Anticommutation bounds for the XY model on a pair of butterflies linked at the wing tips

With Pauli matrices X, Y, Z on 8 sites, H is the sum of
4XᵢXⱼ − YᵢYⱼ on i–j = 1–2, 1–3, 1–4, 2–3, 2–4, 3–7, 4–8, 5–6, 5–7, 5–8, 6–7, 6–8
Bound its lowest eigenvalue E₀.

Bounds, including those on the stars' eigenvalues, are rounded outwards (lower ones down, upper ones up). Percentages come from the printed bounds.

The 24 terms alone give E₀ ≥ −12×4 − 12×1 = −60. If strings P anticommute in pairs, (Σ cP)² = Σ c². Split H into such groups, and add up their minima:
  4X₁X₂ − Y₂Y₄ ≥ −√17
  −Y₁Y₂ + 4X₂X₃ ≥ −√17
  4X₁X₃ − Y₂Y₃ ≥ −√17
  −Y₁Y₃ + 4X₁X₄ ≥ −√17
  −Y₁Y₄ + 4X₂X₄ ≥ −√17
  4X₃X₇ − Y₅Y₇ ≥ −√17
  −Y₃Y₇ + 4X₆X₇ ≥ −√17
  4X₄X₈ − Y₅Y₈ ≥ −√17
  −Y₄Y₈ + 4X₅X₈ ≥ −√17
  4X₅X₆ − Y₆Y₈ ≥ −√17
  −Y₅Y₆ + 4X₆X₈ ≥ −√17
  4X₅X₇ − Y₆Y₇ ≥ −√17
So E₀ ≥ −12×√17 ≥ −49.478.

Or split H into stars, each with half of each of one site's bonds. Their lowest eigenvalues are at least −6.106 for {1…8}, so E₀ ≥ −48.848.

From above, take a stabilizer state with X₁X₃ = X₁X₄ = X₂X₃ = X₃X₇ = X₄X₈ = X₅X₇ = X₆X₇ = −1. Then X₂X₄ = X₁X₃·X₁X₄·X₂X₃ = −1, X₅X₈ = X₁X₃·X₁X₄·X₃X₇·X₄X₈·X₅X₇ = −1, X₆X₈ = X₁X₃·X₁X₄·X₃X₇·X₄X₈·X₆X₇ = −1, X₁X₂ = X₁X₃·X₂X₃ = +1 (frustrated) and X₅X₆ = X₅X₇·X₆X₇ = +1 (frustrated). The other 12 terms average 0, as each anticommutes with one of these (Y₁Y₂ with X₁X₃, Y₁Y₃ with X₁X₄, Y₁Y₄ with X₁X₃, Y₂Y₃ with X₁X₃, Y₂Y₄ with X₁X₄, Y₃Y₇ with X₁X₃, Y₄Y₈ with X₁X₄, Y₅Y₆ with X₅X₇, …). So E₀ ≤ −10×4 + 2×4 = −32.

Diagonalization certifies −32.73529 ≤ E₀ ≤ −32.73528. Relative to that upper bound, the groups are 51% off, the stars 49% and the stabilizer state 2.2%. A moment bound minimizes ⟨H⟩ requiring only ⟨O†O⟩ ≥ 0, for O in the span of 1 and:
  the 24 single Paulis (21 moments after symmetry): E₀ ≥ −44.001, 34% off
  the 24 terms, knowing only which anticommute (Lovász): E₀ ≥ −49.478, 51% off
  the terms, with their true products (40 moments): E₀ ≥ −33.772, 3.2% off
  + all strings on a site or bond (135 moments, 0.1 s): E₀ ≥ −32.980, 0.75% off
  + products of touching terms (210 moments, 0.5 s): E₀ ≥ −32.7365, 0.0037% off
  + products of any two terms (386 moments, 6 s): E₀ ≥ −32.7353, <0.001% off

Uncertified means of each type of term:
term | Lovász | last relaxation | a ground state
XX | −0.970 | −0.648 | −0.648
YY | 0.243 | 0.137 | 0.137